Weighted Anderson clusters for the spin-½ Heisenberg J₁–J₂–J₃ chain

Each site n ∈ ℤ has a spin Sₙ of length ½ (ħ = 1), and

H = Σₙ [Sₙ·Sₙ₊₁ + 0.25 Sₙ·Sₙ₊₂ + Sₙ·Sₙ₊₃].

Bound the ground-state energy per site, e, by sharing each coupling among its copies in a finite cluster, equally and then optimally.

Gaps come from the printed, rounded bounds.

If the translates of K add up to H, then e is at least K's lowest level. All bounds are verified and rounded outwards. On S₁…S₄, equal shares give

K = (1/3) (S₁·S₂ + S₂·S₃ + S₃·S₄) + (1/8) (S₁·S₃ + S₂·S₄) + S₁·S₄.

For total spin 0, with S₁ + S₂ of length 0 or 1, the matrix is [[−1/2, 13√3/48], [13√3/48, −5/8]]. The sectors of K begin at −(27 + 2√129)/48 ≈ −1.036 for total spin 0 (2 multiplets), −0.683 for 1 (3) and 0.5625 for 2 (1). So e ≥ −1.036.

The lowest multiplet has ⟨S₁·S₂⟩ = −0.18, ⟨S₂·S₃⟩ = −0.71 and ⟨S₃·S₄⟩ = −0.18. To first order, moving part of a positive coupling to a copy with a higher mean raises the level. Optimizing and rounding gives

K = 0.5 S₁·S₂ + 0.5 S₃·S₄ + 0.125 S₁·S₃ + 0.125 S₂·S₄ + S₁·S₄.

For total spin 0, with S₁ + S₂ of length 0 or 1, the matrix is [[−3/4, 3√3/16], [3√3/16, −3/8]]. The sectors of K begin at −0.9375 for total spin 0, −0.784 for 1 and 0.5625 for 2. So e ≥ −0.9375.

Matrix-product states of bond dimension χ give e ≤ −0.536 (χ = 2), −0.602 (χ = 4), −0.627 (χ = 8), −0.632 (χ = 16), −0.633 (χ = 32) and −0.634 (χ = 48). For 10 of the 11 clusters tried, picked by their results, the table has the lower bound with equal shares, that level's total spin, and the bound with optimized shares. A gap is the distance to −0.634 as a fraction of |e| ≈ 0.634.

cluster | states | equal shares | total spin | gap | optimized | gap | time
S₁…S₄ | 16 | −1.036 | 0 | 63% | −0.9375 | 48% | 0.02 s
S₁…S₅ | 32 | −0.835 | ½ | 32% | −0.835 | 32% | 0.02 s
S₁…S₆ | 64 | −0.847 | 0 | 34% | −0.835 | 32% | 0.03 s
S₁…S₇ | 128 | −0.743 | ½ | 17% | −0.6875 | 8.4% | 0.07 s
S₁…S₈ | 256 | −0.744 | 0 | 17% | −0.6875 | 8.4% | 0.2 s
S₁…S₉ | 512 | −0.703 | ½ | 11% | −0.673 | 6.2% | 0.7 s
S₁…S₁₀ | 1024 | −0.712 | 0 | 12% | −0.673 | 6.2% | 6 s
S₁…S₁₁ | 2048 | −0.688 | ½ | 8.5% | −0.662 | 4.4% | 4 s
S₁…S₁₂ | 4096 | −0.696 | 0 | 9.8% | −0.661 (unconverged) | 4.3% | 15 s
S₁…S₁₃ | 8192 | −0.679 | ½ | 7.1% | −0.653 | 3.0% | 22 s

So −0.653 ≤ e ≤ −0.634. The lower bound comes from the row S₁…S₁₃, by a separate certificate that is not printed. Optimized, S₁…S₉ already beats the −0.679 of 13 spins with equal shares. On S₁…S₁₁ optimizing gains 0.026. With the rest kept equal, reweighting Sₙ·Sₙ₊₁ and Sₙ·Sₙ₊₃ alone recovers 97% of the unrounded gain; Sₙ·Sₙ₊₂ alone, 36% (separate gains need not add up).

On S₁…S₁₃, the rounded shares below, listed from left to right, prove e ≥ −0.657. This cluster's −0.653 in the table above uses the shares before rounding. At the optimum, some state of the lowest level gives all copies of a term one mean. The means are uncertified.

term | copies' means at equal shares | new shares | common mean at the optimum | trial state
Sₙ·Sₙ₊₁ | −0.43, −0.38, −0.33, −0.31, −0.32, −0.33, −0.33, −0.32, −0.31, −0.33, −0.38, −0.43 | 0.01, 0.01, 0.09, 0.12, 0.1, 0.17, 0.17, 0.1, 0.12, 0.09, 0.01, 0.01 | −0.358 | −0.359
Sₙ·Sₙ₊₂ | 0.22, 0.24, 0.24, 0.21, 0.22, 0.21, 0.22, 0.21, 0.24, 0.24, 0.22 | 0.04, 0.02, 0.1, −0.02, −0.01, −0.01, −0.01, −0.02, 0.1, 0.02, 0.04 | 0.230 | 0.226
Sₙ·Sₙ₊₃ | −0.44, −0.39, −0.42, −0.33, −0.33, −0.33, −0.33, −0.42, −0.39, −0.44 | 0.09, 0.05, 0.07, 0.19, 0.1, 0.1, 0.19, 0.07, 0.05, 0.09 | −0.352 | −0.332

Periodic rings have the uncertified energies per site −0.6512 for 14 sites (inside [−0.653, −0.634]), −0.5974 for 15 (above) and −0.6471 for 16 (inside).

With coupling J on Sₙ·Sₙ₊₁ and Sₙ·Sₙ₊₃, the cluster S₁…S₄ has these rounded best shares. The upper bounds use χ ≤ 16.

J | equal-share bound | shares of Sₙ·Sₙ₊₁ | Sₙ·Sₙ₊₂ | e ≥ | e ≤
0.25 | −0.260 | 0.125, 0, 0.125 | 0.125, 0.125 | −0.1875 | −0.132
0.5 | −0.504 | 0.25, 0, 0.25 | 0.125, 0.125 | −0.4375 | −0.288
1.5 | −1.573 | 0.75, 0, 0.75 | 0.125, 0.125 | −1.4375 | −0.977
2 | −2.111 | 1, 0, 1 | 0.125, 0.125 | −1.9375 | −1.322